The anatomy of a DQG certificate for fulvenallene (C₇H₆), (10e, 10o)

The model geometry is C2v, with these bond lengths in Å: C1–C2 1.29; C2–C3 1.31; C3–C4, C3–C7 1.46; C4–C5, C6–C7 1.35; C5–C6 1.45; C1–H1, C1–H2 1.08; C4–H3, C7–H6 1.07; C5–H4, C6–H5 1.08. Angles: C1–C2–C3 180°, C7–C3–C4 106°, H3–C4–C3 124°, H4–C5–C4 127°, H1–C1–C2 122°. Dihedrals: C7–C3–C4–C5 0°, C2–C3–C4–C5 180°, H3–C4–C3–C7 180°, H4–C5–C4–C3 180°, H1–C1–C3–C4 −90°. H is the Coulomb Hamiltonian of 10 electrons in the 10 natural orbitals of a ¹A₁ CASSCF/6-31G solution, with 19 inner orbitals (12 a₁, 1 b₁, 6 b₂) kept full. This finite model is defined by its integrals in double precision, and its lower bounds say nothing about the continuum.

Orbitals (C2v labels; main atomic weights):
1 (a₁): σ(C5–C6); C5/C6 2p 76%, C5/C6 2s 21%
2 (b₁): π(C–C); C4/C7 2p 33%, C3 2p 29%, C5/C6 2p 27%
3 (b₂): π(C1–C2); C1 2p 53%, C2 2p 46%
4 (b₁): π(C2–C3, C5–C6); C5/C6 2p 40%, C2 2p 32%
5 (a₂): π(C4–C5, C6–C7); C4/C7 2p 67%, C5/C6 2p 32%
6 (b₁): mixed; C4/C7 2p 40%, C5/C6 2p 29%, C2 2p 26%
7 (b₂): π*(C1–C2); C2 2p 50%, C1 2p 47%
8 (a₂): π*(C–C); C5/C6 2p 67%, C4/C7 2p 33%
9 (b₁): π*(C–C); C3 2p 45%, C2 2p 26%
10 (b₂): σ*(C5–C6); C5/C6 2p 61%, C5/C6 2s 36%

The determinant Φ with occupations |2222200000⟩ lies at −268.3717 hartree. E is H's lowest singlet eigenvalue, in millihartree (mEh) from there, and −E will be called the correlation energy. Which spin and symmetry blocks of the D, Q and G conditions carry the lower bound, and which squares hold its slack?

Energy bounds are rounded outwards (lower ones down, upper ones up). The gaps and percentages that follow come from the printed numbers, except the channels' shares in Φ and Ψ, which are rounded to add up to 100%.

⟨H⟩ is linear in the one- and two-electron density matrices (the moments), so its minimum under conditions that every state obeys is a lower bound, here certified in interval arithmetic. The minimizing moments are called the optimum. With annihilators a, occupations n = a†a and their total N, ⟨B†B⟩ ≥ 0 for any linear combination B of monomials aa (D), a†a† (Q) or a†a (G). For aaa (T1) or a†aa (T2), the three-electron terms cancel in ⟨B†B + BB†⟩ ≥ 0. T2′ is ⟨B†B + CC†⟩ ≥ 0, where C is of type a†aa and B adds single annihilators to it. The moments are spin-invariant, and obey the sum rules ⟨X(N − 10)⟩ = ⟨XS_z⟩ = 0 for X = 1 or a†a. So the 10 electrons form 15 singlet and 30 triplet pairs, as do the 10 holes. The singlet operators are P(p,q) = (a_p↑a_q↓ + a_q↑a_p↓)/√2, P(p,p) = a_p↑a_p↓ and C(p,q) = (a†_p↑a_q↑ + a†_p↓a_q↓)/√2, and the triplets are represented by R(p,q) = a_p↑a_q↑ and M(p,q) = a†_p↑a_q↓. Each condition thus splits into a singlet and a triplet channel, which are matrices with a row for each operator.

Full CI (4,960 ¹A₁ functions) gives a state Ψ with the leading weights |2222200000⟩ 0.826, |2202202000⟩ 0.033, |2222020000⟩ 0.019, |2221110100⟩ 0.016, |2220220000⟩ 0.015, |2122110100⟩ 0.015 and occupations 1.981, 1.948, 1.921, 1.896, 1.883, 0.146, 0.079, 0.070, 0.058, 0.019. Ψ proves E ≤ −138.720 and is numerically exact, so a lower bound's gap to that is its own slack. DQG gives E ≥ −157.05 in 0.4 s, a gap of 18.33 mEh, or 13% of the correlation energy.

The multipliers found write H − L = Σ w B†B, with L the bound and w ≥ 0 in mEh, up to the sum rules and the spin average. So in Φ the squares add up to −L = 157.05 mEh. These are the largest, with the leading terms of each normalized B (all such details are uncertified).
block | terms of B that annihilate Φ | its other terms | w | ⟨B†B⟩ in Φ | product
G singlet B₂ | 0.91 C(1,10) + 0.18 C(6,8) − 0.16 C(4,8) + … | 0.09 C(10,1) − 0.08 C(8,4) − 0.05 C(8,2) + 0.02 C(9,5) + … | 1112 | 0.019 | 21.1
G singlet A₁ | 0.69 C(3,7) − 0.30 C(2,6) + 0.27 C(4,9) + … | −0.22 C(5,5) + 0.20 C(1,1) + 0.15 C(7,3) − 0.10 C(2,2) − 0.07 C(6,2) + … | 451 | 0.035 | 15.8
G triplet A₁ | 0.64 M(4,9) − 0.55 M(2,9) + 0.31 M(4,6) + … | −0.12 M(6,4) + 0.11 M(9,2) − 0.10 M(9,4) + 0.03 M(6,2) − 0.02 M(7,3) + … | 358 | 0.039 | 14.0
G singlet A₁ | 0.54 C(3,7) − 0.34 C(7,7) + 0.27 C(9,9) + … | −0.35 C(3,3) + 0.22 C(2,2) + 0.18 C(5,5) − 0.17 C(1,1) + 0.12 C(4,4) + … | 572 | 0.024 | 13.7
That is 41% of the sum.

In Ψ they add up to the gap, and the bound would be exact if every B annihilated Ψ. These are the largest there.
block | terms of B that annihilate Φ | its other terms | w | ⟨B†B⟩ in Ψ | product
G singlet B₂ | 0.91 C(1,10) + 0.18 C(6,8) − 0.16 C(4,8) + … | 0.09 C(10,1) − 0.08 C(8,4) − 0.05 C(8,2) + 0.02 C(9,5) + … | 1112 | 0.00093 | 1.03
G singlet A₁ | 0.41 C(10,10) − 0.41 C(7,7) − 0.29 C(4,6) + … | 0.40 C(1,1) − 0.40 C(3,3) + 0.08 C(5,5) − 0.07 C(6,4) − 0.06 C(4,4) + … | 1484 | 0.00067 | 0.994
G singlet B₁ | 0.54 C(1,4) + 0.49 C(1,2) − 0.41 C(10,8) + … | −0.03 C(6,1) − 0.02 C(10,5) + … | 173 | 0.0046 | 0.796
G singlet B₂ | 0.42 C(6,8) − 0.41 C(2,5) + 0.38 C(5,9) + … | −0.09 C(6,5) + 0.05 C(9,5) + 0.05 C(8,2) − 0.02 C(10,1) + 0.01 C(8,4) | 395 | 0.0019 | 0.751
That is 19% of the sum.

Each channel's share of those two sums, over all its squares before rounding, and the bound without it:
channel | rows | in Φ | in Ψ | E ≥ without it | factor on the gap
D singlet | 55 | 9% | 10% | −161.4 | ×1.24
D triplet | 45 | < 1% | 9% | −158.38 | ×1.07
Q singlet | 55 | 10% | 9% | −161.1 | ×1.22
Q triplet | 45 | < 1% | 2% | −157.14 | ×1.00
G singlet | 100 | 52% | 49% | −1939 | ×98.2
G triplet | 100 | 29% | 21% | −173.8 | ×1.91

Without the G singlet, the optimum violates G, for example on orbitals 1 [σ(C5–C6)], 3 [π(C1–C2)] and 7 [π*(C1–C2)]. Take B₁ = a†₁↑a₃↑ and B₂ = a†₁↓a₇↓.
rounded mean of | Ψ | optimum
B₁†B₁ = (1−n₁↑)n₃↑ = n₃↑ − n₁↑n₃↑ | 0.009 | 0.142
B₂†B₂ = (1−n₁↓)n₇↓ = n₇↓ − n₁↓n₇↓ | 0.000 | −0.039
B₁†B₂ = a†₃↑a₁↑a†₁↓a₇↓ = −a†₁↓a†₃↑a₇↓a₁↑ | 0.000 | −0.209
The last column's −0.039 for B₂ is already impossible, and the cross term makes it worse. For B = B₁ + B₂, ⟨B†B⟩ = 0.142 − 0.039 − 2×0.209 = −0.315, against 0.009 in Ψ.

Without the G triplet, the optimum violates G, for example on orbitals 3 [π(C1–C2)] and 7 [π*(C1–C2)]. Take B₁ = a†₇↑a₃↓ and B₂ = a†₃↑a₇↓.
rounded mean of | Ψ | optimum
B₁†B₁ = n₃↓(1−n₇↑) = n₃↓ − n₃↓n₇↑ | 0.959 | 0.951
B₂†B₂ = (1−n₃↑)n₇↓ = n₇↓ − n₃↑n₇↓ | 0.039 | 0.030
B₁†B₂ = a†₃↓a₇↑a†₃↑a₇↓ = −a†₃↑a†₃↓a₇↓a₇↑ | 0.191 | 0.208
In the last column the cross term's size exceeds the Cauchy–Schwarz limit √(0.951×0.030) = 0.169. For B = B₁ − 4B₂, ⟨B†B⟩ = 0.951 + 16×0.030 − 8×0.208 = −0.233, against 0.055 in Ψ.

Without the D singlet, the optimum violates D, for example on orbitals 3 [π(C1–C2)], 7 [π*(C1–C2)] and 8 [π*(C–C)]. Take B₁ = a₃↓a₃↑, B₂ = a₇↓a₇↑ and B₃ = a₈↓a₈↑.
rounded mean of | Ψ | optimum
B₁†B₁ = n₃↑n₃↓ | 0.959 | 0.956
B₂†B₂ = n₇↑n₇↓ | 0.038 | 0.041
B₃†B₃ = n₈↑n₈↓ | 0.013 | 0.022
B₁†B₂ = a†₃↑a†₃↓a₇↓a₇↑ | −0.191 | −0.197
B₁†B₃ = a†₃↑a†₃↓a₈↓a₈↑ | 0.000 | 0.006
B₂†B₃ = a†₇↑a†₇↓a₈↓a₈↑ | 0.000 | −0.028
For B = B₁ + 4B₂ + 3B₃, the last column gives ⟨B†B⟩ = 0.956 + 16×0.041 + 9×0.022 − 8×0.197 + 6×0.006 − 24×0.028 = −0.402, against 0.156 in Ψ.

Without the Q singlet, the optimum violates Q, for example on orbitals 3 [π(C1–C2)], 5 [π(C4–C5, C6–C7)] and 7 [π*(C1–C2)]. Take B₁ = a†₇↑a†₇↓, B₂ = a†₃↑a†₃↓ and B₃ = a†₅↑a†₅↓.
rounded mean of | Ψ | optimum
B₁†B₁ = (1−n₇↑)(1−n₇↓) = 1 − n₇↑ − n₇↓ + n₇↑n₇↓ | 0.959 | 0.958
B₂†B₂ = (1−n₃↑)(1−n₃↓) = 1 − n₃↑ − n₃↓ + n₃↑n₃↓ | 0.038 | 0.041
B₃†B₃ = (1−n₅↑)(1−n₅↓) = 1 − n₅↑ − n₅↓ + n₅↑n₅↓ | 0.039 | 0.034
B₁†B₂ = a₇↓a₇↑a†₃↑a†₃↓ = a†₃↑a†₃↓a₇↓a₇↑ | −0.191 | −0.195
B₁†B₃ = a₇↓a₇↑a†₅↑a†₅↓ = a†₅↑a†₅↓a₇↓a₇↑ | 0.000 | −0.003
B₂†B₃ = a₃↓a₃↑a†₅↑a†₅↓ = a†₅↑a†₅↓a₃↓a₃↑ | 0.000 | −0.030
For B = B₁ + 4B₂ + 2B₃, the last column gives ⟨B†B⟩ = 0.958 + 16×0.041 + 4×0.034 − 8×0.195 − 4×0.003 − 16×0.030 = −0.302, against 0.195 in Ψ.

Without the D triplet, the optimum violates D, for example on orbitals 1 [σ(C5–C6)] and 10 [σ*(C5–C6)]. For B = a₁₀↑a₁↑, B†B = n₁↑n₁₀↑ has the mean 0.0007 in Ψ, but −0.0015 in that optimum.

Dropping a single symmetry block of G gives these lower bounds, and factors on the gap.
symmetry | rows | singlet | triplet
A₁ | 30 | −1617 (×80.6) | −167.0 (×1.54)
A₂ | 28 | −158.8 (×1.10) | −157.07 (×1.00)
B₁ | 20 | −159.4 (×1.13) | −157.05 (×1.00)
B₂ | 22 | −336.4 (×10.8) | −163.3 (×1.34)

Adding three-index channels to DQG, one at a time:
added | rows | E ≥ | gap closed | seconds
T1 doublet | 330 | −145.45 | 63% | 0.8
T1 quartet | 120 | −154.32 | 15% | 0.4
T2′ doublet | 1010 | −139.402 | 96% | 5.7
T2′ quartet | 450 | −145.95 | 61% | 1.1
all four | 1910 | −139.401 | 96% | 9.1